A one-dimensional cluster A₃B₂ with contact forces

The real line holds three bosons A of mass 2 and two bosons B of mass 9. H = Σpᵢ²/2mᵢ + Σgᵢⱼδ(xᵢ − xⱼ) over ten pairs (ħ = 1), where g(AA) = −1, g(AB) = −2 and g(BB) = 1. Is A₃B₂ stable, and where is the bottom E of its spectrum?

Decimal bounds, including those on the margin of stability, are rounded outwards (lower ones down, upper ones up). Percentages come from the printed bounds.

A pair of reduced mass μ has the cusp exp(−κ|x|), with κ = −μg: κ(AA) = 1 × 1 = 1, κ(AB) = 2 × 18/11 = 36/11 and κ(BB) = −1 × 9/2 = −9/2. So A₂ is bound at −½ × 1 × 1 = −1/2 and AB is bound at −½ × 36/11 × 2 = −36/11.

Hall–Post: the internal kinetic energy is the sum of the pairs' relative ones with weights (mᵢ + mⱼ)/24, and each weight divides that pair's energy. Dropping the BB repulsion leaves E ≥ −3 × (1/2)/(1/6) − 6 × (36/11)/(11/24) = −6273/121 ≥ −51.8430.

Barta: E is at least the least Hψ/ψ of any positive ψ. The product ψ of the ten cusps cancels every δ, and decays in each gap at the rate a = Σκ of the pairs spanning it. With vᵢ = −∂ᵢ ln ψ/mᵢ, the six orderings up to reflection have
ordering | a | v | Hψ/ψ = −Σ½mv² | probability
AAABB | 94/11, 166/11, 216/11, 117/22 | −47/11, −36/11, −25/11, 35/22, 13/22 | −2209/121 − 1296/121 − 625/121 − 11025/968 − 1521/968 = −22793/484 | 0.0586
AABAB | 94/11, 166/11, 161/22, 117/22 | −47/11, −36/11, 19/22, 1, 13/22 | −2209/121 − 1296/121 − 3249/968 − 1 − 1521/968 = −16889/484 | 0.1573
AABBA | 94/11, 166/11, 161/22, 94/11 | −47/11, −36/11, 19/22, −3/22, 47/11 | −2209/121 − 1296/121 − 3249/968 − 81/968 − 2209/121 = −24521/484 | 0.0979
ABAAB | 94/11, 161/22, 161/22, 117/22 | −47/11, 3/22, 0, 1, 13/22 | −2209/121 − 81/968 − 1 − 1521/968 = −10121/484 | 0.3245
ABABA | 94/11, 161/22, 161/22, 94/11 | −47/11, 3/22, 0, −3/22, 47/11 | −2209/121 − 81/968 − 81/968 − 2209/121 = −17753/484 | 0.1010
BAAAB | 117/22, 161/22, 161/22, 117/22 | −13/22, −1, 0, 1, 13/22 | −1521/968 − 1 − 1 − 1521/968 = −2489/484 | 0.2607
The least value, in AABBA, proves E ≥ −24521/484 ≥ −50.6633. The probabilities go as 1/Πa, halved for ABABA and BAAAB with no separate mirror image, and averaging with their unrounded values gives E ≤ −25.0415.

The v need not be a gradient. Squaring ∂ᵢ + mᵢvᵢ proves E ≥ −max Σ½mv² whenever the separation speeds of two neighbours, before and after their exchange, add up to at least −2g: 2 for AA, 4 for AB and −2 for BB. The optimum rounds to this, with v reversed and negated in mirror images.
ordering | v | Σ½mv²
AAABB | −3.73, −2.73, −1.73, 1.41, 0.41 | 34.0616
AABAB | −4.03, −3.03, 0.05, 0.91, 1.32 | 34.10195
AABBA | −3.57, −2.57, 0.81, −0.19, 3.4 | 34.0247
ABAAB | −4.07, −0.96, −0.04, 0.96, 1.66 | 34.0355
ABABA | −3.92, −0.62, 0, 0.62, 3.92 | 34.1924
BAAAB | −1.89, −1, 0, 1, 1.89 | 34.1489
In AABBA, for instance, AA has 2 × 1 = 2, AB has 3.38 + 0.62 = 4 with ABABA, BB has 2 × (−1) = −2 and BA has 3.59 + 0.41 = 4 with AABAB. Hence E ≥ −34.1924.

For an upper bound, let the rate in a gap depend freely on the two groups that it separates: a = 7.8 for A–A₂B₂, 10.4 for B–A₃B, 14 for A₂–AB₂, 11.8 for AB–A₂B and 18.6 for B₂–A₃.
ordering | probability, rounded to sum to 1 | v | Σ½mv² | contacts Σga
AAABB | 0.1177 | −3.9, −3.1, −2.3, 41/45, 52/45 | 39.85 | −7.8 − 14 − 37.2 + 10.4 = −48.6
AABAB | 0.1855 | −3.9, −3.1, 11/45, 0.7, 52/45 | 31.59 | −7.8 − 28 − 23.6 − 20.8 = −80.2
AABBA | 0.2474 | −3.9, −3.1, 11/45, 4/9, 3.9 | 41.19 | −7.8 − 28 + 11.8 − 15.6 = −39.6
ABAAB | 0.2201 | −3.9, −4/9, 0, 0.7, 52/45 | 22.60 | −15.6 − 23.6 − 11.8 − 20.8 = −71.8
ABABA | 0.1468 | −3.9, −4/9, 0, 4/9, 3.9 | 32.20 | −15.6 − 23.6 − 23.6 − 15.6 = −78.4
BAAAB | 0.0825 | −52/45, −0.7, 0, 0.7, 52/45 | 13.00 | −20.8 − 11.8 − 11.8 − 20.8 = −65.2
The unrounded entries give E ≤ −31.5745, and sums of 3, 8 and 24 such functions, with identical particles told apart and then symmetrized, give −32.1397, −32.3466 and −32.4183 (6.2 s).

Against E ≤ −32.4183, relative gaps are 60% for Hall–Post, 56% for Barta and 5.1% for the unrounded v, whose bound is −34.0757 (20 ms). Dropping the BB repulsion lowers that to −37.605. Uncertified, the optimum's multipliers (and the trial state) give probability 0.322 (0.260) to AABBA, 0.155 (0.202) to ABAAB and 0.184 (0.196) to AABAB, the trial state's three likeliest orderings, while ⟨δ⟩ is 3.65 (3.55) for AA, 4.95 (4.79) for AB and 2.19 (3.57) for BB.

The same bound on the fragments gives thresholds of at least −18.6642 for A + A₂B₂, at least −16.5663 for B + A₃B, at least −11.9013 for AB + A₂B, at least −8.2282 for A₂ + AB₂ and −2 for B₂ + A₃. So A₃B₂ is stable, by at least 13.7541, or about 42% of |E|.